The fourth electron miniband of a CdZnSe/ZnSe superlattice with seven layers in 23.5 nm

At zero in-plane momentum, an electron's envelope u(z) has H = −(d/dz) p (d/dz) + V, with p = (38.1/m) meV nm² for a relative mass m. These model layers repeat without end:

layer | material | d (nm) | V (meV) | m
1 | ZnSe | 0.8 | 250 | 0.16
2 | Cd0.3Zn0.7Se | 8 | 0 | 0.14
3 | ZnSe | 2.5 | 250 | 0.16
4 | Cd0.3Zn0.7Se | 4 | 0 | 0.14
5 | Cd0.15Zn0.85Se | 2 | 120 | 0.15
6 | ZnSe | 1.2 | 250 | 0.16
7 | Cd0.3Zn0.7Se | 5 | 0 | 0.14

Enclose miniband 4 for all Bloch vectors, in meV.

All bounds are rounded outwards (lower ones down, upper ones up). Widths, gaps and percentages come from the printed bounds.

A free (Neumann) cut lets u jump, so it can only lower the levels. A hard (Dirichlet) one forces u = 0, and can only raise them. Neither leaves any dependence on the Bloch vector. Cutting all seven interfaces leaves boxes with levels V + p(jπ/d)², from j = 0 if free and j = 1 if hard. Here p ≈ 238.1, 272.14, 238.1, 272.14, 254.0, 238.1, 272.14 and pπ²/d² ≈ 3672, 41.97, 376.0, 167.9, 626.7, 1632, 107.4. Rounded outwards, the free levels start 0, 0, 0, 41, 107 and the hard ones 42, 108, 168, 168, 378.

Cutting through the middles of layers 1, 3 and 6 leaves three wells.

between layers | lowest free levels ≥ | lowest hard levels ≤
1 and 3 | 18.9, 81.1, 189.4 | 30.5, 121.7, 272.8
3 and 6 | 53.6, 173.0 | 63.5, 232.7
6 and 1 | 30.2, 144.3 | 73.6, 294.9

Sorted, these put miniband 4 in [81.1, 121.7] and miniband 5 above 144.3, which proves a gap between them.

Each level is certified by a count. A layer's solution with end values u and w gives ⟨H − E⟩ = a(u² + w²) − 2buw, where q = √(|E − V|/p), a = pq cot qd and b = pq/sin qd (hyperbolic if E < V). Adding these forms gives an exact Schur complement, a cyclic matrix in which neighbouring interfaces couple by −b (the last by +b if u is antiperiodic). So the levels below E number Σ ⌊qd/π⌋, over layers with E > V, plus that matrix's negative pivots (Wittrick–Williams).

By Floquet theory the bottom of miniband 4 is the fourth antiperiodic level. At E = 100, with p and q unrounded in the later columns:

layer | E − V | q | qd | a | b
1 | −150 | 0.7937 | 0.635 | 336.62 | 278.56
2 | 100 | 0.6062 | 4.849 | −22.75 | −166.53
3 | −150 | 0.7937 | 1.984 | 196.28 | 52.97
4 | 100 | 0.6062 | 2.425 | −189.28 | 251.08
5 | −20 | 0.2806 | 0.561 | 140.06 | 120.57
6 | −150 | 0.7937 | 0.952 | 255.10 | 171.33
7 | 100 | 0.6062 | 3.031 | −1484.22 | 1493.36

From the interface before layer 1, the diagonal is −1147.60, 313.87, 173.53, 7.00, −49.22, 395.16, −1229.12 and the corner entry 1493.36. These rounded entries have pivots −1148, 381, 101, −20.8, 2978, 390, 0.88, of the same signs as the exact ones, so the count is 1 + 2 = 3 and the bottom is above 100.

The top of miniband 4 is the fourth periodic level. At E = 101.8:

layer | E − V | q | qd | a | b
1 | −148.2 | 0.7889 | 0.631 | 336.17 | 278.78
2 | 101.8 | 0.6116 | 4.893 | −30.37 | −169.19
3 | −148.2 | 0.7889 | 1.972 | 195.27 | 53.31
4 | 101.8 | 0.6116 | 2.446 | −199.57 | 259.87
5 | −18.2 | 0.2677 | 0.535 | 138.91 | 121.13
6 | −148.2 | 0.7889 | 0.947 | 254.45 | 171.63
7 | 101.8 | 0.6116 | 3.058 | −1987.85 | 1994.80

From the interface before layer 1, the diagonal is −1651.68, 305.80, 164.90, −4.30, −60.66, 393.36, −1733.40 and the corner entry −1994.80. These rounded entries have pivots −1652, 353, 83.8, −38.2, 1706, 385, −5.1, of the same signs as the exact ones, so the count is 1 + 3 = 4 and the top is below 101.8.

Bisecting on the same count gives the levels for each choice of cut:

cut at | bottom ≥ | top ≤ | excess over the last row's width | time
every interface | 41 | 168 | 7415% | –
every barrier | 81.1 | 121.7 | 2302% | 0.6 s
middle of layer 1 only | 84.9 | 116.0 | 1740% | 81 ms on average
middle of layer 2 only | 60.2 | 101.8 | 2362% | –
middle of layer 3 only | 96.96 | 104.46 | 344% | –
middle of layer 4 only | 66.8 | 159.9 | 5409% | –
middle of layer 5 only | 99.87 | 101.71 | 8.9% | –
middle of layer 6 only | 98.09 | 104.16 | 259% | –
middle of layer 7 only | 60 | 167 | 6231% | –
no cut | 100.02 | 101.71 | – | 65 ms

The free cut in layer 1 loses about 15 at the bottom. Adding γu² just after it and subtracting γu² just before it changes nothing in the uncut crystal, but makes the bound 95.01 at γ = 98, 99.95 at γ = 200 and 78.34 at γ = 390 meV nm. These γ are chosen from the uncut crystal's edge state, as about half, once and twice its p(du/dz)/u ≈ 196 there.

With no cut, the bottom is also at most 100.03 and the top at least 101.70, so the width lies in [1.67, 1.69]. Miniband 3 ends in [60.05, 60.06], so the gap below lies in [39.96, 39.98]. Miniband 5 starts in [168.55, 168.56], so the gap above lies in [66.84, 66.86].